Glauber dynamics of a lattice gas on the ruby lattice 3.4.6.4

Every site of the ruby lattice 3.4.6.4 (each site has 2 hexagon bonds and 2 triangle bonds) has a particle (●) or none (○). A configuration's weight has a factor 1/2 per hexagon bond with both ends occupied, 0 per triangle bond with both ends occupied and 2/3 per particle. At rate 1 each site is redrawn given the rest. Bound the generator's least nonzero decay rate Δ, for all large periodic systems whose sides are multiples of 6 cells.

All bounds and ranges are rounded outwards (lower limits down, upper ones up). The percentage width comes from the printed bounds.

Dobrushin's bound. A one-site difference between two coupled copies heals at rate 1. It spreads to a neighbour no faster than its influence, the total variation by which it changes that neighbour's law. So Δ ≥ 1 − Σ influence. Throughout, outside neighbours are treated as independent, even if shared or adjacent, which only adds cases. A site's law, as one neighbour (the partner) changes, with one row for each value of its odds:
other neighbours | odds ●:○ without the partner | P(●) if the partner is ●, ○ | influence
hexagon bond:
hexagon ●, triangle ●● | 0:1 | 0, 0 | 0
hexagon ●, triangle ○○ | 1:3 | 1/7, 1/4 | 3/28
hexagon ○, triangle ○○ | 2:3 | 1/4, 2/5 | 3/20
triangle bond:
hexagon ●●, triangle ● | 0:1 | 0, 0 | 0
hexagon ●●, triangle ○ | 1:6 | 0, 1/7 | 1/7
hexagon ●○, triangle ○ | 1:3 | 0, 1/4 | 1/4
hexagon ○○, triangle ○ | 2:3 | 0, 2/5 | 2/5
Here 1 − (2·0.15 + 2·2/5) is −1/10, so it fails.

Pairs. Minus the generator is a sum H of projectors hₓ = 1 − (conditional average over site x), which commute unless adjacent, so H² ≥ H + Σ{h,h′} over bonds. Also {h,h′} ≥ −c(h + h′), with c the two sites' maximal correlation given the rest. The largest distinct values:
bond | their odds without each other | joint weights | c²
hexagon | 2:3, 2:3 | [[2,6], [6,9]] | 18²/(8·15·8·15) = 9/400
triangle | 2:3, 2:3 | [[0,2], [2,3]] | 4²/(2·5·2·5) = 4/25
So the largest c on each bond equals the largest influence, and this gains nothing on Dobrushin.

The coefficient of h may depend on the other sites, which h leaves alone. An exact check shows {h,h′} + ah + a′h′ ≥ 0 with these a, listed by the site's odds without its partner, for partner ●, ○ (a dash where h vanishes):
hexagon bond: 1:3 → 0.322, 0.072; 2:3 → 0.357, 0.065
triangle bond: 1:6 → –, 0.143; 1:3 → –, 0.251; 2:3 → –, 0.401
Over its bonds, a site's a add up to 2·0.322 + 2·0.143 = 0.93 amid hexagon ●●, triangle ○○; 0.072 + 0.357 + 2·0.251 = 0.931 amid hexagon ●○, triangle ○○; 2·0.065 + 2·0.401 = 0.932 amid hexagon ○○, triangle ○○. The largest possible sum is 0.932, so Δ ≥ 0.068.

Clusters. A semidefinite program shares the products in H² among the bonds and the connected sets of k sites, so that each set's Σb{h,h′} + Σah is ≥ 0 for every boundary. Then Δ ≥ 1 − Σa, summed over the sets that contain a site.
k | shapes | boundary cases | Δ ≥ (each a constant) | Δ ≥ (each a depends on the neighbours) | unknowns in the latter | seconds
2 | 2 | 14 | fails (≈ −0.10) | 0.0719 | 7 | 0.02
3 | 3 | 70 | 0.315 | 0.404 | 34 | 0.1
4 | 7 | 335 | 0.376 | 0.432 | 99 | 0.8
Without the positive products of non-neighbours, k = 4 gives 0.406.

Upper bound. Δ ≤ ⟨H²⟩/⟨H⟩ for any test function. Take Σεₓuₓ, with u = 1, 0 on ●, ○ and ε having phases in multiples of π/3 whose differences have mean cosine −1 on hexagon bonds and −1/2 on triangle bonds (averaging over the pattern's symmetric images gives every such bond that mean). With dₓ = hₓuₓ, the ratio is 1 + 2Σ_bonds Re(ε*ε′)⟨dd′⟩/Σ_sites |ε|²⟨d²⟩. Each average lies between its extremes over all boundary conditions of a surrounding patch:
patch | ⟨d²⟩ | ⟨dd′⟩ hexagon | ⟨dd′⟩ triangle | Δ ≤
8 sites (0.01 s) | 0.109 to 0.175 | 0.0077 to 0.0193 | 0.0347 to 0.0616 | 0.714
10 sites (0.01 s) | 0.115 to 0.165 | 0.0077 to 0.0175 | 0.0353 to 0.0537 | 0.693
14 sites (0.03 s) | 0.115 to 0.136 | 0.0085 to 0.0134 | 0.039 to 0.0468 | 0.589
20 sites (0.5 s) | 0.123 to 0.134 | 0.0085 to 0.0107 | 0.04 to 0.0452 | 0.575
Per cell, the last is 1 + (−12·0.0085 − 6·0.04)/(6·0.134). So 0.432 ≤ Δ ≤ 0.575, a width of 25% of the upper bound.